Sums of squares for a spin-½ chain with XXZ, ZXX, XZZ, ZZX and XX terms

Each site n ∈ ℤ has a spin ½, with Pauli matrices Xₙ, Yₙ, Zₙ, and

H = Σₙ [XₙXₙ₊₁Zₙ₊₂ + ZₙXₙ₊₁Xₙ₊₂ + 0.5 (XₙZₙ₊₁Zₙ₊₂ + ZₙZₙ₊₁Xₙ₊₂) − 1.5 XₙXₙ₊₁].

Bound the ground-state energy per site, e, by writing H as a constant plus squares.

Bounds are rounded outwards (lower ones down, upper ones up), but values after ≈ are rounded to the nearest. Gaps come from the printed numbers.

Term by term, e ≥ −4.5. Anticommuting terms do better, with a term shared among its translates where that helps: ((1/3)Z₁X₂X₃ + (1/3)Z₂X₃X₄ + 0.5X₂Z₃Z₄ + (1/3)Z₃X₄X₅)² = 7/12 and (0.5X₁X₂Z₃ + 0.5X₂X₃Z₄ + 0.5Z₂Z₃X₄ − 1.5X₃X₄)² = 3, so e ≥ −√(7/12) − √3 ≥ −2.496.

A square A†A has a nonnegative mean, and a Pauli string's lies in [−1, 1]. Write ≃ for equality once summed over translates.
A = 9 − 6X₁X₂ + 4X₁Z₂Z₃ + 4Z₁X₂X₃ + 4Z₂X₃X₄ has A†A = 165 − 108X₁X₂ + 72X₁Z₂Z₃ + 72Z₁X₂X₃ + 72Z₂X₃X₄ ≃ 165 − 108X₁X₂ + 72X₁Z₂Z₃ + 144Z₁X₂X₃.
B = 9 − 6X₃X₄ + 4X₁X₂Z₃ + 4X₂X₃Z₄ + 4Z₂Z₃X₄ has B†B = 165 − 108X₃X₄ + 72X₁X₂Z₃ + 72X₂X₃Z₄ + 72Z₂Z₃X₄ ≃ 165 − 108X₁X₂ + 144X₁X₂Z₃ + 72Z₁Z₂X₃.
The summand of H is then ≃ (1/144) A†A + (1/144) B†B − 55/24, so e ≥ −55/24 ≈ −2.2917.

Matrix-product states of bond dimension χ give e ≤ −2.139 (χ = 2), −2.1626 (χ = 4) and −2.1627 (χ = 8 to 32). From its unrounded means, the best has ⟨A†A⟩ = 9.28 and ⟨B†B⟩ = 9.28. With their weights these contribute 0.064 + 0.064 = 0.128, which up to rounding is its excess over −55/24. The best product state found has −2.0960, which puts the correlation energy at about 0.0667. Gaps to −2.1627 below are fractions of that.

A semidefinite program finds the best squares built from all strings, of limited length, in a window of sites, with leftover terms of H bounded by their size:

most factors | most sites spanned | window | strings | e ≥ | gap | time
1 | 1 | 4 | 13 | −4.5 | 35× | 0.01 s
1 | 1 | 12 | 37 | −4.5 | 35× | 0.02 s
2 | 2 | 4 | 40 | −2.261 | 147% | 0.03 s
2 | 2 | 10 | 112 | −2.207 | 66% | 0.3 s
2 | 3 | 6 | 100 | −2.177 | 21% | 0.2 s
3 | 3 | 4 | 112 | −2.255 | 138% | 0.2 s
3 | 3 | 6 | 208 | −2.1667 | 6.0% | 3 s
2 | 3 | 10 | 184 | −2.1704 | 12% | 3 s

So −2.1667 ≤ e ≤ −2.1627. The lower bound comes from the row (3, 3, 6), by a separate certificate that is not printed. The row (2, 3, 6) falls from −2.177 to −2.184 when the squares may not use Xₙ anywhere, −2.180 without ZₙXₙ₊₁, −2.180 without XₙZₙ₊₁, −2.180 without Zₙ, −2.179 without XₙYₙ₊₁, −2.179 without YₙXₙ₊₁, −2.179 without XₙXₙ₊₁ and −2.179 without XₙXₙ₊₂. Other strings, which it uses no more than these, were not tested.

uncertified mean | best row's optimum | trial state
XₙXₙ₊₁Zₙ₊₂ | −0.393 | −0.389
ZₙXₙ₊₁Xₙ₊₂ | −0.393 | −0.389
XₙZₙ₊₁Zₙ₊₂ | −0.263 | −0.258
ZₙZₙ₊₁Xₙ₊₂ | −0.263 | −0.258
XₙXₙ₊₁ | 0.745 | 0.752